Five strictly correlated electrons in a row of three model atoms

On a continuous line, the density ρ is a sum of normalized peaks, with weights 1 for exp(−3|x|), 2 for exp(−2|x − 3|) and 2 for exp(−2|x − 8|). Pairs at distance d repel with w = 1/(d + 1). V is the least mean repulsion of any plan, a joint distribution of the five positions with density ρ.

Bounds on the repulsion are rounded outwards (lower ones down, upper ones up), but the terms of a sum to the nearest. Gaps come from the printed numbers.

Let N(x) be the mean number to the left of x. For falling, convex w, Seidl's plan is optimal (Colombo, De Pascale and Di Marino): draw t uniformly from (0, 1), and put the electrons where N(x) = t, t + 1, t + 2, t + 3 and t + 4. It keeps the count in every interval as steady as whole numbers allow. Here the electrons' territories meet at x = 1.06, 3.00, 5.50 and 8.00.

To bound its energy, cut t into K equal slices. Since w is convex, a pair's mean repulsion in a slice is at least w at its mean distance (Jensen), and at most the chord of w there, drawn across all distances that the positions' ranges allow (w at the least, if they are unbounded). For K = 5, with the chords from unrounded positions:
t | ranges of the positions | mean positions | repulsion ≥ | ≤
0 to 0.2 | −∞ to −0.31, 1.06 to 2.20, 3.00 to 3.11, 5.50 to 7.20, 8.00 to 8.11 | −0.642, 1.780, 3.054, 6.728, 8.054 | 0.2922 + 0.2129 + 0.1195 + 0.1031 + 0.4398 + 0.1681 + 0.1375 + 0.2139 + 0.1667 + 0.4299 ≥ 2.283 | 2.558
0.2 to 0.4 | −0.31 to −0.08, 2.20 to 2.54, 3.11 to 3.26, 7.20 to 7.54, 8.11 to 8.26 | −0.18, 2.39, 3.18, 7.39, 8.18 | 0.28011 + 0.22936 + 0.11669 + 0.10684 + 0.55866 + 0.16667 + 0.14728 + 0.19194 + 0.16667 + 0.55866 ≥ 2.522 | 2.547
0.4 to 0.6 | −0.08 to 0.07, 2.54 to 2.74, 3.26 to 3.46, 7.54 to 7.74, 8.26 to 8.46 | 0.00, 2.65, 3.35, 7.65, 8.35 | 0.2740 + 0.2299 + 0.1156 + 0.1070 + 0.5882 + 0.1667 + 0.1493 + 0.1887 + 0.1667 + 0.5882 ≥ 2.574 | 2.593
0.6 to 0.8 | 0.07 to 0.30, 2.74 to 2.89, 3.46 to 3.80, 7.74 to 7.89, 8.46 to 8.80 | 0.1725, 2.8200, 3.6113, 7.8200, 8.6116 | 0.274160 + 0.225286 + 0.115640 + 0.105942 + 0.558254 + 0.166667 + 0.147241 + 0.191986 + 0.166658 + 0.558160 ≥ 2.509 | 2.534
0.8 to 1 | 0.30 to 1.06, 2.89 to 3.00, 3.80 to 5.50, 7.89 to 8.00, 8.80 to ∞ | 0.564, 2.946, 4.272, 7.946, 9.305 | 0.2957 + 0.2124 + 0.1193 + 0.1027 + 0.4299 + 0.1667 + 0.1359 + 0.2139 + 0.1658 + 0.4239 ≥ 2.266 | 2.557

Averaging over the slices, with the last upper bound standing for V in gap/V:
K | V ≥ | V ≤ | gap/V | time
1 | 2.41 | 4.46 | 84% | 0.01 s
2 | 2.41 | 2.94 | 22% | 0.01 s
5 | 2.4308 | 2.5578 | 5.2% | 0.03 s
20 | 2.4399 | 2.4549 | 0.61% | 0.1 s
100 | 2.44105 | 2.44251 | 0.060% | 0.7 s
500 | 2.441153 | 2.441338 | 0.0076% | 3 s

The dual certificate is the Kantorovich potential u, whose slope at x is the leftward force from the other electrons when one is at x. With u(−∞) = 0, uncertified and from unrounded positions:
x | ρ | N(x) | the others | u′ | u
−1 | 0.075 | 0.025 | 1.3, 3.0, 6.2, 8.0 | 0.16 | 0.75
0 | 1.5 | 0.502 | 2.7, 3.3, 7.7, 8.3 | 0.15 | 0.91
1 | 0.11 | 0.993 | 3.0, 5.3, 8.0, 10.5 | 0.17 | 1.07
2 | 0.27 | 1.134 | −0.4, 3.1, 7.0, 8.1 | 0.20 | 1.20
3 | 2.0 | 2.000 | 1.1, 5.5, 8.0, 13.5 | 0.001 | 1.46
4 | 0.27 | 2.865 | 0.4, 2.9, 7.9, 9.0 | −0.21 | 1.18
5 | 0.042 | 2.984 | 0.9, 3.0, 8.0, 10.1 | −0.06 | 1.06
6 | 0.042 | 3.016 | −1.2, 1.2, 3.0, 8.0 | 0.003 | 1.03
7 | 0.27 | 3.135 | −0.4, 2.0, 3.1, 8.1 | 0.15 | 1.10
8 | 2.0 | 4.000 | 1.1, 3.0, 5.5, 13.0 | −0.10 | 1.31
9 | 0.27 | 4.865 | 0.4, 2.9, 4.0, 7.9 | −0.29 | 0.96
10 | 0.037 | 4.982 | 0.9, 3.0, 4.9, 8.0 | −0.16 | 0.74

Moving the peaks, with their shapes fixed (K = 200):
centres | V ≥ | V ≤
0, 1.5, 4 | 3.43525 | 3.43606
0, 2.25, 6 | 2.81108 | 2.81174
0, 4.5, 12 | 2.02782 | 2.02847
0, 6, 16 | 1.80265 | 1.80348